Magnetization curves of an Ising model on the compressed body-centred tetragonal lattice, with J₁, J₂, J₃ and J₅

The infinite compressed body-centred tetragonal lattice consists of the integer points (x, y, z) with all three coordinates even or all odd, with metric R² = 2x² + 2y² + z². Each site has a spin σ = ±1, and H = Σ J σᵢσⱼ, counting each pair once, with couplings labelled by symmetry class.

class | R² | example | pairs per site
1 | 4 | (0,0,0) to (0,0,2) | 1
2 | 5 | (0,0,0) to (1,1,1) | 4
3 | 8 | (0,0,0) to (2,0,0) | 2
5 | 13 | (0,0,0) to (1,1,3) | 4

Bound the least energy per site E₀ at each magnetization M from 0 to 1, for (J₁, J₂, J₃, J₅) = (−5, 2, 2, −1), (12, 5, 8, 1), (3, 1, −1, −1), (20, 11, 8, −4) and (10, −2, 9, 2).

With spatial averages M = ⟨σ⟩ and C = ⟨σᵢσⱼ⟩, the energy per site is E = J₁C₁ + 4J₂C₂ + 2J₃C₃ + 4J₅C₅. An inequality that holds in every state of a small cluster can be averaged over all the cluster's symmetry images. That makes it a linear constraint on these moments in any configuration, periodic or not. Below, a, b, c, … are the values on a cluster's sites, in order, and brackets give the classes of their pairs. Coexisting domains of two structures attain the chord between their points (M, E). Kanamori's method proves a chord to be E₀ by writing E minus the chord as a sum of nonnegative terms.

For (−5, 2, 2, −1), E = −5C₁ + 8C₂ + 4C₃ − 4C₅. A search of periodic cells suggests these structures, with moments (M, C₁, C₂, C₃, C₅):
I: σ = −1 only where x − y ≡ 0 mod 4 (2-site cell); (0, 1, 0, −1, 0); E = −9
II: σ = −1 only at (0,0,0), with periods (0,0,2), (2,2,0), (2,−2,0) (4-site cell); (1/2, 1, 0, 0, 0); E = −5
III: σ = +1 everywhere; (1, 1, 1, 1, 1); E = 3

On the pair a (0,0,0), b (2,0,0) [in class 3], L₁ = ⟨(1−a)(1−b)⟩ = 1 − 2M + C₃ ≥ 0.
On the triangle a (0,0,−2), b (0,0,0), c (1,1,1) [ab in class 1; bc in 2; ac in 5], ⟨(b+c−a)²⟩ = 3 − 2C₁ + 2C₂ − 2C₅ ≥ 1, as the sum is odd, so L₂ = 1 − C₁ + C₂ − C₅ ≥ 0.
On the tetrahedron a (0,0,0), b (2,0,0), c (1,−1,1), d (1,1,1) [ac, ad, bc, bd in 2; ab, cd in 3], ⟨(a+b+c+d−1)²⟩ = 5 − 8M + 8C₂ + 4C₃ ≥ 1, so L₃ = 1 − 2M + 2C₂ + C₃ ≥ 0.
Chord I–II is exact, as E − (8M − 9) = 2L₁ + 4L₂ + 2L₃ + (1 − C₁) ≥ 0.
On (0,0,0), (1,1,1) [in class 2], L₄ = ⟨(1−a)(1−b)⟩ = 1 − 2M + C₂ ≥ 0.
Chord II–III is exact, as E − (16M − 13) = 4L₁ + 4L₂ + 4L₄ + (1 − C₁) ≥ 0.

So in a field, with energy E − hM, M = 0 for 0 < h < 8, M = 1/2 for 8 < h < 16 and M = 1 for h > 16. A linear program at fixed M also bounds E₀, starting from the range that the one-site moment leaves each term alone (Fréchet's inequalities). The table gives its bound at the M of I and II as larger clusters are admitted, and the worst gap there, relative to the 9 by which I beats a random arrangement with the same M, which has E = 0.

M | 0 | 1/2 | gap
each term alone (Fréchet) | −21 | −9 | 133%
plus L on ≤ 3 sites | −13 | −5 | 44%
plus L on ≤ 4 sites | −9 | −5 | 0

For (12, 5, 8, 1), E = 12C₁ + 20C₂ + 16C₃ + 4C₅. The candidates are:
IV: σ = −1 only where x + y + z ≡ 0, 1 mod 4 (4-site cell); (0, −1, 0, −1, 0); E = −28
V: σ = −1 only where x + y + z ≡ 0 mod 4 (4-site cell); (1/2, 0, 0, 0, 0); E = 0
III: M = 1, E = 52

On (0,0,0), (0,0,2) [in class 1], L₅ = ⟨(1−a)(1−b)⟩ = 1 − 2M + C₁ ≥ 0.
On the tetrahedron a (0,0,0), b (2,0,0), c (1,−1,3), d (1,1,3) [ab, cd in 3; ac, ad, bc, bd in 5], ⟨(a+b+c+d−1)²⟩ = 5 − 8M + 4C₃ + 8C₅ ≥ 1, so L₆ = 1 − 2M + C₃ + 2C₅ ≥ 0.
Chord IV–V is exact, as E − (56M − 28) = 4L₁ + 10L₃ + 12L₅ + 2L₆ ≥ 0.
On (0,0,0), (1,1,3) [in class 5], L₇ = ⟨(1−a)(1−b)⟩ = 1 − 2M + C₅ ≥ 0.
Chord V–III is exact, as E − (104M − 52) = 16L₁ + 20L₄ + 12L₅ + 4L₇ ≥ 0.
So M = 0 for 0 < h < 56, M = 1/2 for 56 < h < 104 and M = 1 for h > 104. At M = 0 the linear program's bound, with Fréchet's inequalities always kept, drops from −28 to −48 without L₃ and −32 without L₆. No other single L matters there.

For (3, 1, −1, −1), E = 3C₁ + 4C₂ − 2C₃ − 4C₅. The candidates are:
VI: σ = +1 only where z ≡ 0 mod 3 (3-site cell); (−1/3, −1/3, −1/3, 1, 1); E = −25/3
VII: σ = −1 only where z ≡ 0 mod 3 (3-site cell); (1/3, −1/3, −1/3, 1, 1); E = −25/3
III: M = 1, E = 1

On the sites of L₂, (a+b−c)² ≥ 1 gives L₈ = 1 + C₁ − C₂ − C₅ ≥ 0.
On (0,0,0), (1,1,1), (0,0,2) [ac in 1; ab, bc in 2], (a+b+c)² ≥ 1 gives L₉ = 1 + C₁ + 2C₂ ≥ 0.
Chord VI–VII is exact, as E + 25/3 = (2/3)L₈ + (7/3)L₉ + 2(1 − C₃) + (10/3)(1 − C₅) ≥ 0.
Chord VII–III is exact, as E − (14M − 13) = 4L₄ + 3L₅ + 2(1 − C₃) + 4(1 − C₅) ≥ 0.
So M = 1/3 for 0 < h < 14 and M = 1 for h > 14.

For (20, 11, 8, −4), E = 20C₁ + 44C₂ + 16C₃ − 16C₅. The candidates are:
IV: M = 0, E = −36
VII: M = 1/3, E = −64/3
VIII: σ = −1 only where 3x + 3y + 2z ≡ 0 mod 12 (6-site cell); (2/3, 1/3, 1/3, 1/3, 2/3); E = 16
III: M = 1, E = 64

On (0,0,0), (2,0,0), (1,1,3) [ab in 3; ac, bc in 5], (a+b−c)² ≥ 1 gives L₁₀ = 1 + C₃ − 2C₅ ≥ 0.
On the tetrahedron a (1,1,−1), b (0,0,0), c (2,0,0), d (1,1,1) [ad in 1; ab, ac, bd, cd in 2; bc in 3], ⟨(a+b+c+d−1)²⟩ = 5 − 8M + 2C₁ + 8C₂ + 2C₃ ≥ 1, so L₁₁ = 2 − 4M + C₁ + 4C₂ + C₃ ≥ 0.
Chord IV–VII is exact, as E − (44M − 36) = 6L₅ + 6L₉ + 8L₁₀ + 8L₁₁ ≥ 0.
On a (1,1,−1), b (0,0,0), c (2,0,0), d (1,−1,1), e (1,1,1), f (0,0,2), g (2,0,2), add these lines, whose means follow the arrows:
  2a − 3(b + c + e) − 5(d + f + g) → −22M
  bf + cg → 2C₁
  3(df + dg) + bd + be + cd + ce + ef + eg → 12C₂
  3fg + bc + de → 5C₃
  −2(af + ag) → −4C₅
  bg + cf − 2ad → 0, in a further class 4, with R² = 12
Over 2⁷ states the least sum is −11, so L₁₂ = 11 − 22M + 2C₁ + 12C₂ + 5C₃ − 4C₅ ≥ 0.
Chord VII–VIII is exact, as E − (112M − 176/3) = 12L₄ + (44/3)L₅ + (8/3)L₁₀ + (8/3)L₁₂ ≥ 0.
Chord VIII–III is exact, as E − (144M − 80) = 8L₁ + 44L₄ + 20L₅ + 8L₁₀ ≥ 0.
So M = 0 for 0 < h < 44, M = 1/3 for 44 < h < 112, M = 2/3 for 112 < h < 144 and M = 1 for h > 144. At M = 0 the linear program's bound drops from −36 to −192/5 without L₉ and −128/3 without L₁₀. No other single L matters there.

For (10, −2, 9, 2), E = 10C₁ − 8C₂ + 18C₃ + 8C₅. The candidates are:
IV: M = 0, E = −28
IX: σ = −1 only where 3x + 3y + z ≡ 0, 1, 5 mod 12 (12-site cell); (1/2, 0, 1/3, 0, 0); E = −8/3
III: M = 1, E = 28

On the sites of L₁₂, add:
  3d + e − (b + c) − 2a − 3(f + g) → −6M
  bf + cg → 2C₁
  −(bd + be + cd + ce + ef + eg) − 3(df + dg) → −12C₂
  3fg + bc + de → 5C₃
  2(af + ag) → 4C₅
  bg + cf − 2ad → 0, in class 4
Over 2⁷ states the least sum is −7, so L₁₃ = 7 − 6M + 2C₁ − 12C₂ + 5C₃ + 4C₅ ≥ 0.
Chord IV–IX is exact, as E − ((152/3)M − 28) = 12L₁ + (26/3)L₅ + (8/3)L₆ + (2/3)L₁₃ ≥ 0.
Chord IX–III is exact, as E − ((184/3)M − 100/3) = (44/3)L₁ + (26/3)L₅ + (16/3)L₇ + (2/3)L₁₃ ≥ 0.
So M = 0 for 0 < h < 152/3, M = 1/2 for 152/3 < h < 184/3 and M = 1 for h > 184/3.

The searches whose results were kept took 0.2 s, with candidate clusters and inequalities already listed.